Consistent marginals for the spin-½ XX chain with a field along x

Each site n ∈ ℤ has a spin Sₙ of length ½ (ħ = 1), and

H = Σₙ [SˣₙSˣₙ₊₁ + SʸₙSʸₙ₊₁ − 0.5 Sˣₙ].

Bound the ground-state energy per site, e, by requiring a cluster's density matrix to look translation invariant.

Gaps and percentages come from the printed, rounded numbers, unless stated otherwise.

On S₁…S₄, sharing each term equally among its copies gives

K = (1/3) (Sˣ₁Sˣ₂ + Sʸ₁Sʸ₂ + Sˣ₂Sˣ₃ + Sʸ₂Sʸ₃ + Sˣ₃Sˣ₄ + Sʸ₃Sʸ₄) − (1/8) (Sˣ₁ + Sˣ₂ + Sˣ₃ + Sˣ₄),

whose translates add up to H. The lowest of the 16 levels of K is −0.37453. So e ≥ −0.3746 (bounds are verified and rounded outwards). Averaged over translations, the true state has the same reduced density matrix (marginal) on S₁S₂S₃ and S₂S₃S₄, and minimizing ⟨K⟩ under that condition raises the bound to −0.3563. To see what matters, each row below requires one more operator to have the same mean on all its copies in the cluster. Each was picked for its gain and simplicity, from up to 13 tried at that step.

operator | copies' means in the previous optimal density matrix | e ≥ | part of the full gain so far | lost if only this row is dropped (from unrounded values)
SᶻₙSᶻₙ₊₁ | −0.19, −0.05, −0.19 | −0.3615 | 72% | 27%
SˣₙSˣₙ₊₁ | −0.133, −0.153, −0.133 | −0.3572 | 95% | 17%
SˣₙSˣₙ₊₁ + SʸₙSʸₙ₊₁ | −0.337, −0.330, −0.337 | −0.3565 | 99% | 4%

The multipliers of these conditions add terms that cancel between translates. Rounded, they give the certificate

K′ = 0.24 (Sˣ₁Sˣ₂ + Sʸ₁Sʸ₂) + 0.52 (Sˣ₂Sˣ₃ + Sʸ₂Sʸ₃) + 0.24 (Sˣ₃Sˣ₄ + Sʸ₃Sʸ₄) − 0.12 Sˣ₁ − 0.13 Sˣ₂ − 0.13 Sˣ₃ − 0.12 Sˣ₄ − 0.22 Sᶻ₁Sᶻ₂ + 0.44 Sᶻ₂Sᶻ₃ − 0.22 Sᶻ₃Sᶻ₄ + 0.34 Sˣ₁Sˣ₂ − 0.68 Sˣ₂Sˣ₃ + 0.34 Sˣ₃Sˣ₄.

The lowest of the 16 levels of K′ is −0.3569. So e ≥ −0.3569. The last row's −0.3565 uses the multipliers before rounding, and the full −0.3563 uses all the conditions, in separate certificates.

On S₁…S₅, equal shares give −0.3882, and equal marginals on S₁…S₄ and S₂…S₅ give −0.3482.

operator | copies' means in the previous optimal density matrix | e ≥ | part of the full gain so far | lost if only this row is dropped (from unrounded values)
SˣₙSˣₙ₊₁Sˣₙ₊₂ | −0.10, 0.05, −0.10 | −0.3544 | 85% | 0.5%
SᶻₙSᶻₙ₊₁ | −0.139, −0.092, −0.092, −0.139 | −0.3519 | 91% | 3%
Sˣₙ | 0.106, 0.069, 0.039, 0.069, 0.106 | −0.3502 | 95% | 7%
SʸₙSʸₙ₊₁ | −0.189, −0.179, −0.179, −0.189 | −0.3490 | 98% | 2%
SᶻₙSᶻₙ₊₁Sˣₙ₊₂ | −0.037, −0.032, −0.033 | −0.3486 | 99% | 1%

Rounded, the multipliers of these conditions give

K″ = 0.25 (Sˣ₁Sˣ₂ + Sʸ₁Sʸ₂) + 0.25 (Sˣ₂Sˣ₃ + Sʸ₂Sʸ₃) + 0.25 (Sˣ₃Sˣ₄ + Sʸ₃Sʸ₄) + 0.25 (Sˣ₄Sˣ₅ + Sʸ₄Sʸ₅) − 0.02 Sˣ₁ − 0.15 Sˣ₂ − 0.16 Sˣ₃ − 0.13 Sˣ₄ − 0.04 Sˣ₅ + 0.16 Sˣ₁Sˣ₂Sˣ₃ − 0.2 Sˣ₂Sˣ₃Sˣ₄ + 0.04 Sˣ₃Sˣ₄Sˣ₅ − 0.11 Sᶻ₁Sᶻ₂ + 0.1 Sᶻ₂Sᶻ₃ + 0.03 Sᶻ₃Sᶻ₄ − 0.02 Sᶻ₄Sᶻ₅ − 0.09 Sʸ₁Sʸ₂ + 0.05 Sʸ₂Sʸ₃ + 0.18 Sʸ₃Sʸ₄ − 0.14 Sʸ₄Sʸ₅ − 0.18 Sᶻ₁Sᶻ₂Sˣ₃ + 0.18 Sᶻ₂Sᶻ₃Sˣ₄.

The lowest of the 32 levels of K″ is −0.34961. So e ≥ −0.3497. The last row's −0.3486 uses the multipliers before rounding, and the full −0.3482 uses all the conditions, in separate certificates.

Matrix-product states of bond dimension χ give e ≤ −0.318 (χ = 2), −0.332 (χ = 4), −0.3342 (χ = 8) and −0.3344 (χ = 16 to 32). The best product state found has −0.2812, so the correlation energy is about 0.0532. The table's three lower bounds impose no condition, equal means for the terms of H, and equal marginals. The gap from the third to −0.3344 is given relative to the correlation energy.

cluster | states | no condition | terms of H | marginals | gap | time
S₁S₂ | 4 | −0.5 | −0.5 | −0.5 | 311% | 0.01 s
S₁S₂S₃ | 8 | −0.433 | −0.371 | −0.371 | 69% | 0.01 s
S₁…S₄ | 16 | −0.3746 | −0.358 | −0.3563 | 41% | 0.02 s
S₁…S₅ | 32 | −0.3882 | −0.350 | −0.3482 | 26% | 0.03 s
S₁…S₆ | 64 | −0.360 | −0.3436 | −0.3424 | 15% | 0.1 s
S₁…S₇ | 128 | −0.370 | −0.3430 | −0.3424 | 15% | 3 s

Hence −0.3424 ≤ e ≤ −0.3344. The lower bound comes from the marginals on S₁…S₆, by a separate certificate that is not printed. On S₁…S₇, operators outside H close 7% of the gap left at −0.3430.

uncertified mean | optimum on 4 spins | on 7 | trial state
SˣₙSˣₙ₊₁ + SʸₙSʸₙ₊₁ | −0.350 | −0.307 | −0.299
Sˣₙ | 0.013 | 0.071 | 0.071
SᶻₙSᶻₙ₊₁ | −0.119 | −0.108 | −0.097
SˣₙSˣₙ₊₁ | −0.168 | −0.126 | −0.117

The optimum has entropy under 0.01 bits on S₁…S₄ but 1.00 on S₁S₂S₃, a drop that no translation-invariant state can have. On S₁…S₇ the drop is 0.99 bits.

With coefficient g on O = Sˣₙ, equal marginals within S₁…S₆ and freshly optimized trial states with χ ≤ 16 give:

g | e ≥ | e ≤ | product state | gap | ⟨O⟩ at the optimum | in the trial state
−0.25 | −0.335 | −0.321 | −0.258 | 22% | 0.008 | 0.031
−0.5 | −0.3424 | −0.3344 | −0.2812 | 15% | 0.071 | 0.071
−0.75 | −0.3637 | −0.3581 | −0.3203 | 15% | 0.120 | 0.120
−1 | −0.4018 | −0.3954 | −0.3750 | 31% | 0.165 | 0.181
−1.5 | −0.5359 | −0.5345 | −0.5313 | 44% | 0.438 | 0.444